A wire with two sharp bends

A hard-walled strip of width 1 has mitred corners. Its centre line comes from infinity, turns 75° left at A, runs 1, turns 75° right at B, and goes on for ever. Bound the eigenvalues λₙ of −∇² below the continuum's edge π².

Bounds are rounded outwards (lower ones down, upper ones up). Gaps and binding energies come from the printed numbers.

Let the two leads start 1/4 beyond the first and last inner corners. Cut each lead off. A hard wall at the cut raises the levels. A Robin wall with the coefficient κ = √(t − ε), where t is that lead's threshold, can only lower any level that lies below the energy ε. With ε at the edge, finite elements (Lehmann–Goerisch from below, Ritz from above) bracket the count:

lead kept, in widths | Robin levels ≥ | hard levels ≤ | count | time
0 | 8.510, 11.39 | 10.93 | 0 to 1 | 0.2 s
1/2 | 8.869, 10.62 | 9.583, 13.22 | 1 | 0.2 s
3/2 | 9.062, 10.17 | 9.171, 11.15 | 1 | 0.3 s

Putting ε at the level gives the lower bound below, and trial tails that decay at the rate κ give the upper one. Binding is the edge minus the upper bound.

n | κ | lower | upper | binding/edge | gap/binding
1 | 0.8701 | 9.11168 | 9.11216 | 7.67% | 0.063%

So exactly one level lies below the edge. By the same method, a lone bend has its lowest level in [9.5159, 9.5166] at 75°. So by the upper bounds λ₁ binds 2.15 times as strongly as the sharpest bend alone. The table gives the trial probabilities (uncertified).

n | AB | both ends
1 | 40.0% | 60.0%